Zero-point energy of ³¹P¹H from local energies

The ³Σ⁻ state of ³¹P¹H, not rotating and with electron spin ignored, is modelled in cm⁻¹ on the whole line by

H = −44.21 d²/dx² + V, V = 31650y² − 1100y³ + 1200y⁴, y = 1 − e⁻ˣ < 1.

Here x = 1.6(r − 1.425) for a bond length r in Å, and the reduced mass 0.97607 u gives the kinetic coefficient K = 44.21. V was fitted to CCSD(T)/def2-TZVPP energies from 1.13 to 2.04 Å (rms error 6 cm⁻¹ about its unrounded minimum) and made to keep a single well outside that range; the rounded numbers define H.

Enclose the lowest eigenvalue E₀, and test the spectroscopic formulas for ³¹P¹H against it. All claims are about this model, not about experiment.

Bounds, including any figure marked "at least", are rounded outwards (lower ones down, upper ones up). Slacks and percentages come from the printed numbers.

Expanding, V = 31650(x² − 1.035x³ + 0.6734x⁴ + …). Perturbation theory then gives levels Y₀₀ + ωₑ(v + ½) − ωₑxₑ(v + ½)², with ωₑ = 2√(44.21·31650) = 2365.7950, ωₑxₑ = 44.1006 and Dunham's constant Y₀₀ = 0.8090.

A Morse curve D(y − η)² has levels (2v + 1)√(KD)(1 − η) − K(v + ½)². With D = 31420 and η = 0.00017, V minus that curve is about −0.000908 + 10.68y + 230y² − 1100y³ + 1200y⁴, which is at least −0.2 (lowest at y = −0.020). So

E₀ ≥ √(44.21·31420)·0.99983 − 44.21/4 − 0.2 ≥ 1167.1.

For A = d/dx + W(y), H = K A†A + U with U = V − KW² + K(1 − y)dW/dy, so E₀ ≥ min U. A linear W repeats the Morse comparison. A term wy² in W would cancel the −1100y³ at w ≈ −0.464, and keeps U bounded below for |w| < √(1200/44.21) = 5.21. Take

W = −0.5173 + 26.783y − 0.462y²,
U ≈ 1172.246 + 0.119y − 43.4y² − 5.913y³ + 1191y⁴.

U has minima 1171.849 at y = −0.134 and 1171.852 at y = 0.136, so E₀ ≥ 1171.84. That removes 85% of the Morse bound's slack. It is still 0.82 under the best upper bound below, 1172.66051. In an uncertified grid solution the discarded K⟨A†A⟩ accounts for 0.0017 cm⁻¹, and the rest is the mean of U above the bound.

From above, take φ = exp(−26.27x − 26.8e⁻ˣ). Integrating by parts, 53.6⟨yⁿ⁺¹⟩ = (1.06 − n)⟨yⁿ⟩ + n⟨yⁿ⁻¹⟩, so ⟨y⟩ = 0.01978, ⟨y²⟩ = 0.018678854, ⟨y³⟩ = 0.00041034 and ⟨y⁴⟩ = 0.00103061. The kinetic energy is 44.21·26.27/2, and

E₀ ≤ ⟨H⟩ ≈ 580.69835 + 591.18572 − 0.45137 + 1.23673, at most 1172.6695.

The local energy Hφ/φ ≈ 1172.4 + 71.09y − 103.4y² − 1100y³ + 1200y⁴ has variance σ² = 73.976. Also V ≥ 31400y² − 1, which puts E₁ above 3434. Temple's inequality, E₀ ≥ ⟨H⟩ − σ²/(E₁ − ⟨H⟩), then lowers ⟨H⟩ by 73.976/(3434 − 1172.6695) ≈ 0.03271, to E₀ ≥ 1172.6367.

Now multiply φ by a polynomial F(y). Any positive ψ gives Barta's bound E₀ ≥ min Hψ/ψ, which is the factorization with W = −ψ′/ψ; a linear program chooses F for it. Temple's bound uses the F of lowest energy (Ritz's). Each slack is the distance below 1172.66051, relative to the anharmonic shift |E₀ − ωₑ/2| = 10.2.

degree ≤ | Barta | slack | Temple | slack | Ritz (upper) | time
0 | 1081 | 899% | 1172.6367 | 0.23% | 1172.6695 | 200 ms
2 | 1159 | 134% | 1172.642 | 0.18% | 1172.6678 | 400 ms
4 | 1172.34 | 3.1% | 1172.66050 | 9.8×10⁻⁵% | 1172.66051 | 500 ms
6 | 1172.65952 | 0.0097% | 1172.66050 | 9.8×10⁻⁵% | 1172.66051 | 700 ms
8 | 1172.66025 | 0.0025% | 1172.66050 | 9.8×10⁻⁵% | 1172.66051 | 1.1 s

Barta's certificate for degree ≤ 4 is F = 1 − 0.01241y − 0.0007y² + 0.1582y³ + 0.041y⁴. Its local energy dips to 9451 at y = −2.453, 1172.341 at y = −0.145 and 1172.343 at y = 0.127, while φ has an rms width of 0.14 in y. Sturm's theorem shows that neither F nor (H − 1172.34)(Fφ)/φ has a root with y ≤ 1.

Barta's bound passes Temple's for φ alone at degree 6. For ³¹P¹H the best enclosure is 1172.66050 ≤ E₀ ≤ 1172.66051 cm⁻¹. Hence ωₑ/2 = 1182.9 is too high by at least 10, ωₑ/2 − ωₑxₑ/4 = 1171.872 is too low by at least 0.78 and ωₑ/2 − ωₑxₑ/4 + Y₀₀ = 1172.6814 is too high by at least 0.020.

Gaps and ratios use the printed bounds unless stated. Intermediate decimals and uncertified values are each rounded from full precision, but the tested formulas use the printed constants. The final lower bound is the table's at degree 4, and the worked certificates are lower rungs.